Infinite repulsion and resonating singlets on a graph of seven sites and 13 bonds

N electrons, at most one to a site, have the one-particle Hamiltonian T for each spin. Enclose the lowest eigenvalue E₀ for
  (a) T = (2c₁†c₂ − 2c₁†c₃ + c₁†c₄ − 2c₁†c₅ − 2c₂†c₅ − 2c₂†c₆ − c₂†c₇ + 2c₃†c₄ − 4c₃†c₅ + 2c₄†c₅ − 4c₅†c₆ − 2c₅†c₇ − 2c₆†c₇ + h.c.) − 7c₁†c₁ − 3c₂†c₂ − 5c₃†c₃ − 13c₅†c₅ − 6c₆†c₆ + c₇†c₇; N = 6
  (b) T = (−c₁†c₂ − c₁†c₃ − c₁†c₄ − c₁†c₅ − c₂†c₅ − c₂†c₆ − c₂†c₇ − c₃†c₄ − c₃†c₅ − c₄†c₅ − c₅†c₆ − c₅†c₇ − c₆†c₇ + h.c.) − 2c₁†c₁ − 2c₂†c₂ − 2c₅†c₅; N = 6
  (c) T = (−c₁†c₂ − 2c₁†c₃ − 2c₁†c₄ − 4c₁†c₅ − c₂†c₅ + c₂†c₆ − c₂†c₇ − c₃†c₄ − 2c₃†c₅ − 2c₄†c₅ + c₅†c₆ − c₅†c₇ + c₆†c₇ + h.c.) − 8c₁†c₁ − 2c₂†c₂ + c₃†c₃ − 8c₅†c₅ + c₆†c₆ + c₇†c₇; N = 6
  (d) T = (−2c₁†c₂ − 2c₁†c₃ − 2c₁†c₄ − c₁†c₅ − 2c₂†c₅ − 2c₂†c₆ − 4c₂†c₇ − 4c₃†c₄ − 2c₃†c₅ − 2c₄†c₅ − c₅†c₆ − 2c₅†c₇ − 2c₆†c₇ + h.c.) − 8c₁†c₁ − 8c₂†c₂ − 5c₃†c₃ − 5c₄†c₄ − c₅†c₅ − 5c₇†c₇; N = 6

Bounds are rounded outwards (lower ones down, upper ones up). Percentages come from the rounded numbers as printed.

(a) Let P remove double occupancy, so that the Hamiltonian is H = PTP, summed over spins. For b = Σ vᵢcᵢ, the positive operator bPb†, summed over spins, acts as 2Σ vᵢ²(1 − nᵢ) minus the cross terms of b†b (Brandt and Giesekus). With b = 2c₁ − c₂, c₁ + 2c₃ − c₄ + 2c₅, c₂ + 2c₅ + 2c₆ + c₇, the vᵢ² add to (5, 2, 4, 1, 8, 4, 1), and
  H = Σ bPb† − 50 + 3n₁ + n₂ + 3n₃ + 2n₄ + 3n₅ + 2n₆ + 3n₇.
Filling the six sites with the smallest coefficients gives E₀ ≥ −50 + 14 = −36.

Apply every b† of both spins to the vacuum, and then P. Each Pb† annihilates the result, since Pb†P = Pb† and b†² = 0. Up to a common factor, each b†↑b†↓ places one singlet (i,j) = (c†ᵢ↑c†ⱼ↓ + c†ⱼ↑c†ᵢ↓)/√2 with amplitude vᵢvⱼ. Two coverings of the same sites form loops together, and overlap by (−½)^(N/2 − loops). Each row collects the coverings with the same empty sites:
empty sites | state | squared norm
3 | 8(1,2)(4,5)(6,7) | 64
4 | −16(1,2)(3,5)(6,7) | 256
5 | 8(1,2)(3,4)(6,7) | 64
6 | 8(1,2)(3,4)(5,7) | 64
7 | 16(1,2)(3,4)(5,6) | 256
The squares vanish on this state. Its energy is the rest of H with every nᵢ = 1, less the empty sites' coefficients averaged by these norms: ⟨H⟩ = −33 − (384·3 + 320·2)/704 = −391/11 ≤ −35.5454.

Hence −36 ≤ E₀ ≤ −35.5454, a gap of 29% of the trial energy's depth below the best single configuration (at −34). Numerically (uncertified) E₀ ≈ −35.6474, so the lower bound has 78% of the slack.

(b) With b = c₁ + c₂, c₁ + c₃ + c₄ + c₅, c₂ + c₅ + c₆ + c₇, the vᵢ² add to (2, 2, 1, 1, 2, 1, 1), and
  H = Σ bPb† − 20 + 2n₁ + 2n₂ + 2n₃ + 2n₄ + 2n₅ + 2n₆ + 2n₇.
Filling the six sites with the smallest coefficients gives E₀ ≥ −20 + 12 = −8.

The projected product has the parts
empty sites | state | squared norm
3 | (1,2)(4,5)(6,7) | 1
4 | (1,2)(3,5)(6,7) | 1
5 | (1,2)(3,4)(6,7) | 1
6 | (1,2)(3,4)(5,7) | 1
7 | (1,2)(3,4)(5,6) | 1
This state is not zero, the squares vanish on it, and it leaves only the costliest sites empty. The bounds meet, so E₀ = −8.

(c) With b = c₁ + c₂, 2c₁ + c₃ + c₄ + 2c₅, c₂ + c₅ − c₆ + c₇, the vᵢ² add to (5, 2, 1, 1, 5, 1, 1), and
  H = Σ bPb† − 32 + 2n₁ + 2n₂ + 3n₃ + 2n₄ + 2n₅ + 3n₆ + 3n₇.
Filling the six sites with the smallest coefficients gives E₀ ≥ −32 + 14 = −18.

The projected product has the parts
empty sites | state | squared norm
3 | −2(1,2)(4,5)(6,7) | 4
4 | −2(1,2)(3,5)(6,7) | 4
5 | −(1,2)(3,4)(6,7) | 1
6 | (1,2)(3,4)(5,7) | 1
7 | −(1,2)(3,4)(5,6) | 1
So ⟨H⟩ = −15 − (6·3 + 5·2)/11 = −193/11 ≤ −17.5454.

Hence −18 ≤ E₀ ≤ −17.5454, a gap of 29% of the trial energy's depth below the best single configuration (at −16). Numerically E₀ ≈ −17.7260, so the lower bound has 60% of the slack.

(d) With b = 2c₁ + c₂, c₁ + 2c₃ + 2c₄ + c₅, 2c₂ + c₅ + c₆ + 2c₇, the vᵢ² add to (5, 5, 4, 4, 2, 1, 4), and
  H = Σ bPb† − 50 + 2n₁ + 2n₂ + 3n₃ + 3n₄ + 3n₅ + 2n₆ + 3n₇.
Filling the six sites with the smallest coefficients gives E₀ ≥ −50 + 15 = −35.

The projected product has the parts
empty sites | state | squared norm
3 | 8(1,2)(4,5)(6,7) | 64
4 | 8(1,2)(3,5)(6,7) | 64
5 | 16(1,2)(3,4)(6,7) | 256
6 | 16(1,2)(3,4)(5,7) | 256
7 | 8(1,2)(3,4)(5,6) | 64
So ⟨H⟩ = −32 − (448·3 + 256·2)/704 = −381/11 ≤ −34.6363.

Hence −35 ≤ E₀ ≤ −34.6363, a gap of 14% of the trial energy's depth below the best single configuration (at −32). Numerically E₀ ≈ −34.8040, so the lower bound has 54% of the slack.